Ground-state bootstrap of two coupled Kerr oscillators with two-photon driving

Bosonic modes a and b have, with no cut-off on the number of quanta,
  H = a†²a² − 4a†a − (a†² + a²) + 2b†²b² − 2b†b − 0.25(a†b† + ab).
Bound its lowest eigenvalue E₀ on both sides.

Bounds, including derived ones, are rounded outwards (lower ones down, upper ones up). Widths and growth factors come from the printed numbers, and keep two significant digits.

Means are taken in a ground state, averaged over (a, b) → (−a, −b) and complex conjugation, so they are real. The equations of motion are
  [a, H] = 2a†a² − 2a† − 4a − 0.25b†
  [b, H] = 4b†b² − 0.25a† − 2b
Stationarity, ⟨[O, H]⟩ = 0, gives
  O = a²: 4⟨a†a³⟩ − 6⟨a²⟩ − 4⟨a†a⟩ − 0.5⟨b†a⟩ − 2 = 0
  O = a†b: −2⟨a†b†a²⟩ + 4⟨b†²ab⟩ − 0.25⟨a²⟩ + 2⟨ab⟩ + 2⟨b†a⟩ + 0.25⟨b²⟩ = 0
  O = ab: 2⟨a†a²b⟩ + 4⟨b†ab²⟩ − 0.25⟨a†a⟩ − 6⟨ab⟩ − 2⟨b†a⟩ − 0.25⟨b†b⟩ − 0.25 = 0
  O = b²: 8⟨b†b³⟩ − 0.5⟨b†a⟩ = 0
No operator lowers the ground energy, so ⟨O†[H, O]⟩ ≥ 0:
  O = a: −2⟨a†²a²⟩ + 2⟨a²⟩ + 4⟨a†a⟩ + 0.25⟨ab⟩ ≥ 0
  O = a†: 2⟨a†²a²⟩ − 2⟨a²⟩ − 0.25⟨ab⟩ − 4 ≥ 0
  O = b: −4⟨b†²b²⟩ + 0.25⟨ab⟩ + 2⟨b†b⟩ ≥ 0
  O = b†: 4⟨b†²b²⟩ − 0.25⟨ab⟩ + 6⟨b†b⟩ − 2 ≥ 0
  O = a†a: 4⟨a²⟩ + 0.25⟨ab⟩ ≥ 0
  O = a†b: 2⟨a†²b†a²b⟩ − 4⟨a†b†²ab²⟩ + 0.25⟨a†a²b⟩ − 2⟨b†a²b⟩ + 2⟨a†b†ab⟩ − 0.25⟨b†ab²⟩ − 4⟨b†²b²⟩ + 0.5⟨ab⟩ − 2⟨b†b⟩ ≥ 0

For a short certificate, H equals −13.2 + Σ v†Gv, where the positive pivots of G's Gaussian elimination show that it is a sum of squares:
  v = (a², b†b, a†a, a†², 1), G = [0.1879, 0, 0.169, 0, −1.09; 0, 2, 0, 0, −2.2475; 0.169, 0, 0.765, −0.169, −2.5412; 0, 0, −0.169, 0.0471, 0.428; −1.09, −2.2475, −2.5412, 0.428, 12.9768], pivots ≈ 0.19, 2.0, 0.61, 5.1×10⁻⁴, 0.14
    v†Gv = a†²a² + 2b†²b² − (a†² + a²) − 4.129a†a − 2.495b†b + 13.071
  v = (b, a†), G = [0.495, −0.25; −0.25, 0.129], pivots ≈ 0.50, 0.0027
    v†Gv = 0.129a†a − 0.25(a†b† + ab) + 0.495b†b + 0.129
So E₀ ≥ −13.2.

By themselves, squares O†O with O above degree 2 add nothing, since their leading terms can't cancel. They count in the rows that impose both ⟨O†O⟩ ≥ 0 and ⟨O†[H, O]⟩ ≥ 0. The table has the least and greatest ⟨H⟩ that the constraints allow, for all O up to a degree, from exactly checked semidefinite duals. The width between them is relative to 1.77, the best upper bound's gain over the best coherent state, whose energy is about −10.157.

constraints | free moments | lower | upper | width | seconds
squares only | 25 | −12.25 | none | — | 0.04
both, degree 2 | 35 | −12.23 | −3.47 | 4.9 | 0.1
both, degree 3 | 76 | −12.04 | −10.49 | 0.88 | 0.8
both, degree 4 | 138 | −11.9310 | −11.888 | 0.024 | 7
both, degree 5 | 225 | −11.92582909 | −11.925753 | 4.3×10⁻⁵ | 67

A trial state with 30 oscillator states a mode gives E₀ ≤ −11.92582907. With constraints left out at degree 4, each bound's distance from the opposite end of the best interval, [−11.92582909, −11.92582907], grows by the factor in brackets:

restriction | lower | upper
O above degree 2 only annihilates | −12.08 (×30) | −7.59 (×110)
O above degree 2 has at most one creation operator | −11.952 (×5.1) | −10.96 (×26)
no O above degree 2 mixes modes | −11.945 (×3.7) | −11.42 (×13)
⟨O†[H, O]⟩ ≥ 0 only to degree 3, stationarity kept | −11.9311 (×1.0) | −11.865 (×1.6)
⟨O†O⟩ only to degree 3 | −11.979 (×10) | −11.69 (×6.2)

With ⟨H⟩ at most the trial state's energy, the constraints bound other means, beside uncertified values.

mean of | certified at degree 4 | an optimum with squares only
a†a | [3.236, 3.298] | 3.29
b†b | [1.0393, 1.0431] | 1.06
a†²a² | [8.94, 9.21] | 8.81
a†² + a² | [5.623, 5.656] | 5.59
a†b + b†a | [1.848, 1.866] | 1.81
a†b† + ab | [2.033, 2.045] | 2.02
a†b†ab | [3.408, 3.460] | 3.52

The best coherent state, rounded to a = 1.7 and b = 0.8, gives E₀ ≤ −10.128. On the Fock states |2, 1⟩, |3, 2⟩, |4, 1⟩, |5, 2⟩, |6, 1⟩,
  H = [−8, −0.25√6, −2√3, 0, 0; −0.25√6, −6, 0, −2√5, 0; −2√3, 0, −6, −0.25√10, −√30; 0, −2√5, −0.25√10, 0, 0; 0, 0, −√30, 0, 4],
and the vector (1, 0.24, 0.99, 0.16, 0.35) gives E₀ ≤ −11.56. The ratio ⟨a†²a²⟩/⟨a†a⟩² is in [0.821, 0.880], so the number distribution is narrower than Poisson's.